Contact forces on a line: energy bounds for AAB, ABB and AABB with masses 1 : 1

Particles on a continuous line, at zero total momentum, have H = Σpᵢ²/2mᵢ − Σgᵢⱼ δ(xᵢ − xⱼ), with ħ = 1, masses m_A = 1 and m_B = 1, and couplings g_AA = 0, g_AB = 4 and g_BB = −1. Like particles are bosons. Bound the bottom E of the spectrum of AAB, ABB and AABB, and test its stability.

Bounds given as decimals are rounded outwards (lower ones down, upper ones up), and decimal values of ε down. Percentages come from the printed numbers.

Pairs. If the kinetic energy is shared out as Σaᵢⱼpᵢⱼ², with pᵢⱼ conjugate to xᵢ − xⱼ, each attractive pair contributes at least −g²/4a. With μ the reduced mass, the naive a = 1/[2μ(N − 1)], for N particles, drops the pairs' overall motion, and Hall and Post's a = (mᵢ + mⱼ)/(2μΣm) does not. Their optimized version also mixes spectators' momenta into each pᵢⱼ (particles are numbered alphabetically). Percentages are gaps to the best upper bound, relative to its size.
For AAB, the attractive pairs AB get a = 1/2 and E ≥ 2 × (−8) = −16 (93%), or a = 2/3 and E ≥ 2 × (−6) = −12 (44%). With p₁₃ = (p₁ − p₃)/2 − (19/82)p₂, the shares can be a = 0.9325, rounded down, and E ≥ −8.580 (3.3%).
For ABB, the attractive pairs AB get a = 1/2 and E ≥ 2 × (−8) = −16 (123%), or a = 2/3 and E ≥ 2 × (−6) = −12 (67%). With p₁₂ = (p₁ − p₂)/2 + (19/82)p₃, the shares can be a = 0.9325, rounded down, and E ≥ −8.580 (19%).
For AABB, the attractive pairs AB get a = 1/3 and E ≥ 4 × (−12) = −48 (168%), or a = 1/2 and E ≥ 4 × (−8) = −32 (78%). With p₁₃ = (p₁ − p₃)/2 − (3/35)p₂ + (3/35)p₄, the shares can be a = 0.72829, rounded down, and E ≥ −21.97 (23%).

Orderings. Cut space into the orderings of the particles, and split each contact's g into shares y and y′ for the two orderings that meet there. In one ordering, give the particles numbers u that step up by y from left to right. Completing the squares |∂ᵢΨ + 2mᵢuᵢΨ|², with Σmu shifted to 0, absorbs those shares and leaves the energy ε = −2[Σmu² − (Σmu)²/Σm], so E ≥ min ε. One choice is y = g/2. Another is Barta's, 2mᵢuᵢ = −∂ᵢ ln ψ for ψ = exp(−Σκᵢⱼ|xᵢ − xⱼ|) with κ = μg, and then ε is ψ's local energy. Mirror images are counted together.
For AAB, κ = 0 (AA) and 2 (AB).
ordering | ε for y = g/2 | 2mu from ψ | its ε
AAB | −16/3 | −2, −2, 4 | −12
ABA | −16 | −2, 0, 2 | −4
Halving is limited by ABA, where u = (0, 2, 4) and E ≥ −2[20 − 6²/3] = −16 (93%). Barta's choice is limited by AAB, and gives E ≥ −12 (44%).
For ABB, κ = 2 (AB) and −1/2 (BB).
ordering | ε for y = g/2 | 2mu from ψ | its ε
ABB | −13/3 | −4, 5/2, 3/2 | −49/4
BAB | −16 | −3/2, 0, 3/2 | −9/4
Halving is limited by BAB, where u = (0, 2, 4) and E ≥ −2[20 − 6²/3] = −16 (123%). Barta's choice is limited by ABB, and gives E ≥ −49/4 (70%).
For AABB, κ = 0 (AA), 2 (AB) and −1/2 (BB).
ordering | ε for y = g/2 | 2mu from ψ | its ε
AABB | −51/8 | −4, −4, 9/2, 7/2 | −129/4
ABAB | −40 | −4, 1/2, 0, 7/2 | −57/4
ABBA | −25/2 | −4, 1/2, −1/2, 4 | −65/4
BAAB | −16 | −7/2, 0, 0, 7/2 | −49/4
Halving is limited by ABAB, where u = (0, 2, 4, 6) and E ≥ −2[56 − 12²/4] = −40 (123%). Barta's choice is limited by AABB, and gives E ≥ −129/4 (80%).

Best shares. Maximizing min ε, with y + y′ ≥ g at each contact, is a convex problem, whose solution is rounded here. The last column compares its multipliers with the orderings' probabilities in the best one-term trial state, each rounded so that they add up to 1. For AAB:
ordering | y | ε | probability
AAB | 0, 2.54 | −8.603 | 0.634 / 0.554
ABA | 1.46, 1.46 | −8.527 | 0.366 / 0.446
So E ≥ −8.603, and with six decimals in y, E ≥ −8.575 (3.2%, 0.05 s).
For ABB:
ordering | y | ε | probability
ABB | 2.61, −0.5 | −7.677 | 0.638 / 0.526
BAB | 1.39, 1.39 | −7.729 | 0.362 / 0.474
So E ≥ −7.729, and with six decimals in y, E ≥ −7.696 (7.1%, 0.01 s).
For AABB:
ordering | y | ε | probability
AABB | 0, 3.26, −0.5 | −18.38 | 0.293 / 0.221
ABAB | 1.86, 0.74, 1.62 | −18.39 | 0.356 / 0.389
ABBA | 2.38, −0.5, 2.38 | −18.40 | 0.171 / 0.185
BAAB | 2.14, 0, 2.14 | −18.32 | 0.180 / 0.205
So E ≥ −18.40, and with six decimals in y, E ≥ −18.38 (2.5%, 0.02 s).

Upper bounds. The state exp(−Σ c × gap between neighbours) is continuous if each rate c depends only on the two groups that the gap separates, and an ordering then has weight Π1/c, as does its mirror image.
For AAB, ψ has c = 2 (A|AB) and 4 (B|AA), and the weighted mean of its ε gives E ≤ −8. Rates (2.3, 3.7) give −8.243, and a sum of six such terms gives −8.309 (0.3 s).
For ABB, ψ has c = 4 (A|BB) and 3/2 (B|AB), and the weighted mean of its ε gives E ≤ −183/28. Rates (3.6, 2) give −7.073, and a sum of six such terms gives −7.186 (0.3 s).
For AABB, ψ has c = 4 (A|ABB), 7/2 (B|AAB), 8 (AA|BB) and 7/2 (AB|AB), and the weighted mean of its ε gives E ≤ −17.35. Rates (4, 3.8, 7.2, 4.1) give −17.77, and a sum of six such terms gives −17.93 (3.2 s).

Result. The same method bounds the fragments, whose energies are the break-up thresholds. For AAB, −8.575 ≤ E ≤ −8.309. The thresholds obey E(AB) ≥ −4 and E(AA) ≥ 0, so AAB is stable by at least 4.3. For ABB, −7.696 ≤ E ≤ −7.186. The thresholds obey E(AB) ≥ −4 and E(BB) ≥ 0, so ABB is stable by at least 3.1. For AABB, −18.38 ≤ E ≤ −17.93. The thresholds obey E(AAB) ≥ −8.58, E(AB) + E(AB) ≥ −8.00, E(ABB) ≥ −7.70 and E(BB) + E(AA) ≥ 0, so AABB is stable by at least 9.3.